Counting the levels of PO²²⁺ under −8 at R = 2

An electron in ℝ³ has H = −½Δ − 15/r_A − 8/r_B in atomic units, with A and B fixed 2 apart. How many states, not counting spin, lie below E = −8?

Intervals for energies are rounded outwards (lower ends down, upper ends up). The percentage comes from the printed numbers.

The united atom, of charge 23, has n < 23/4 there, or 1 + 4 + 9 + 16 + 25 = 55 states. The classical phase space holds 49.8. None of this is a proof.

With ξ = (r_A+r_B)/2, η = (r_B−r_A)/2 and axial angular momentum ±m, 2r_Ar_B(H + 8) splits into
X = −∂(ξ²−1)∂ + m²/(ξ²−1) + 16(ξ²−1) − 46ξ and Y = −∂(1−η²)∂ + m²/(1−η²) + 16(1−η²) − 14η.
Its positive prefactor keeps the number of negative directions, so each pair of eigenvalues with αᵢ + βⱼ < 0 is one level under −8, whose united-atom name has l = j+m and n = i+l+1. On Laguerre and Legendre series X and Y are diagonal plus squares. Dropping all squares gives αᵢ ≥ 8(2i+m+1) − m²/4 − 73.3125 and βⱼ ≥ l(l+1) − 14. Keeping the squares among the first N and L coefficients raises these floors, and setting the other coefficients to zero gives ceilings. That brackets the number of levels at each m:
N | L | m=0 | m=1 | m=2 | m=3 | m≥4 | states | time
0 | 0 | 0–34 | 0–24 | 0–17 | 0–10 | 0–7 | 0–150 | 1 ms
2 | 3 | 6–30 | 6–20 | 4–12 | 2–5 | 0–1 | 30–106 | 10 ms
3 | 5 | 12–25 | 9–16 | 5–6 | 2 | 0 | 44–73 | 10 ms
4 | 7 | 15–19 | 10 | 5 | 2 | 0 | 49–53 | 20 ms
5 | 9 | 15 | 10 | 5 | 2 | 0 | 49 | 20 ms

Here are the eigenvalues, each certified to a unit in its last place, and the last β with which each α has a negative sum. All of them grow with m, so the first empty m ends the list.
m = 0: α = −45.4, −35.8, −21.5, −3.7, 17.0, …; β = −5.3, 10.3, 18.0, 21.8, 29.3, 38.9, 50.7, …. −45.4 pairs up to 38.9 (1sσ to 6hσ); −35.8 pairs up to 29.3 (2sσ to 6gσ); −21.5 pairs up to 18.0 (3sσ to 5dσ); −3.7 pairs up to −5.3 (4sσ).
m = 1: α = −42.6, −29.9, −13.5, 5.9, …; β = 3.5, 16.8, 22.9, 29.6, 39.1, 50.8, …. −42.6 pairs up to 39.1 (2pπ to 6hπ); −29.9 pairs up to 29.6 (3pπ to 6gπ); −13.5 pairs up to 3.5 (4pπ).
m = 2: α = −39.1, −23.9, −5.7, …; β = 12.5, 23.5, 30.5, 39.7, …. −39.1 pairs up to 30.5 (3dδ to 5gδ); −23.9 pairs up to 23.5 (4dδ, 5fδ).
m = 3: α = −35.1, −17.9, …; β = 21.8, 31.7, 40.7, …. −35.1 pairs up to 31.7 (4fφ, 5gφ).
m = 4: α = −30.8, …; β = 31.8, …. No sum is negative.
That makes exactly 15 + 2×(10 + 5 + 2) = 49 states.

Compared with the united atom, 6hπ, 6hσ, 6gπ and 6gσ have sunk below −8 while 5sσ, 5pσ, 5pπ, 5dπ, 5dδ, 5fφ and 5gγ have risen above −8. The last level in is 6gπ, in [−8.058, −8.057], and the first out is 6fσ, in [−7.948, −7.947]. Phase space was 1.6% too high.

At R = 1, X's last terms become 4(ξ²−1) − 23ξ, and Y's 4(1−η²) − 7η.
m = 0: α = −31.8, −24.0, −16.9, −7.1, 5.2, …; β = −2.3, 5.3, 9.0, 14.5, 22.3, 32.2, …. −31.8 pairs up to 22.3 (1sσ to 5gσ); −24.0 pairs up to 22.3 (2sσ to 6gσ); −16.9 pairs up to 14.5 (3sσ to 6fσ); −7.1 pairs up to 5.3 (4sσ, 5pσ).
m = 1: α = −31.54, −22.45, −13.10, −1.76, …; β = 2.57, 8.93, 14.57, 22.36, 32.25, …. −31.54 pairs up to 22.36 (2pπ to 5gπ); −22.45 pairs up to 22.36 (3pπ to 6gπ); −13.10 pairs up to 8.93 (4pπ, 5dπ).
m = 2: α = −30.8, −20.4, −9.4, 3.3, …; β = 8.1, 14.8, 22.5, 32.4, …. −30.8 pairs up to 22.5 (3dδ to 5gδ); −20.4 pairs up to 14.8 (4dδ, 5fδ); −9.4 pairs up to 8.1 (5dδ).
m = 3: α = −29.7, −18.2, −5.7, …; β = 14.8, 22.8, 32.6, …. −29.7 pairs up to 22.8 (4fφ, 5gφ); −18.2 pairs up to 14.8 (5fφ).
m = 4: α = −28.4, −15.7, …; β = 23.1, 33.0, …. −28.4 pairs up to 23.1 (5gγ).
m = 5: α = −26.9, …; β = 33.3, …. No sum is negative.
That makes exactly 16 + 2×(10 + 6 + 3 + 1) = 56 states. From R = 2, the list gains 5gγ, 5fφ, 5dδ, 5dπ, 5pσ and 6fσ but loses 6hπ and 6hσ.

At R = 4, X's last terms become 64(ξ²−1) − 92ξ, and Y's 64(1−η²) − 28η.
m = 0: α = −81.7, −57.3, −27.9, 5.5, 42.2, …; β = −11.3, 20.3, 40.9, 47.1, 62.5, 67.7, 79.0, 91.5, …. −81.7 pairs up to 79.0 (1sσ to 7iσ); −57.3 pairs up to 47.1 (2sσ to 5fσ); −27.9 pairs up to 20.3 (3sσ, 4pσ); 5.5 pairs up to −11.3 (4sσ).
m = 1: α = −70.8, −43.7, −12.2, 23.0, …; β = 5.5, 34.9, 53.5, 58.8, 70.5, 79.0, …. −70.8 pairs up to 70.5 (2pπ to 6hπ); −43.7 pairs up to 34.9 (3pπ, 4dπ); −12.2 pairs up to 5.5 (4pπ).
m = 2: α = −59.6, −30.0, 3.5, …; β = 22.4, 49.4, 65.3, …. −59.6 pairs up to 49.4 (3dδ, 4fδ); −30.0 pairs up to 22.4 (4dδ).
m = 3: α = −48.1, −16.2, …; β = 39.3, 63.8, …. −48.1 pairs up to 39.3 (4fφ).
m = 4: α = −36.3, …; β = 56.3, …. No sum is negative.
That makes exactly 14 + 2×(8 + 3 + 1) = 38 states. From R = 2, the list gains 7iσ but loses 5gφ, 5gδ, 5fδ, 5fπ, 5dσ, 6gπ and 6gσ.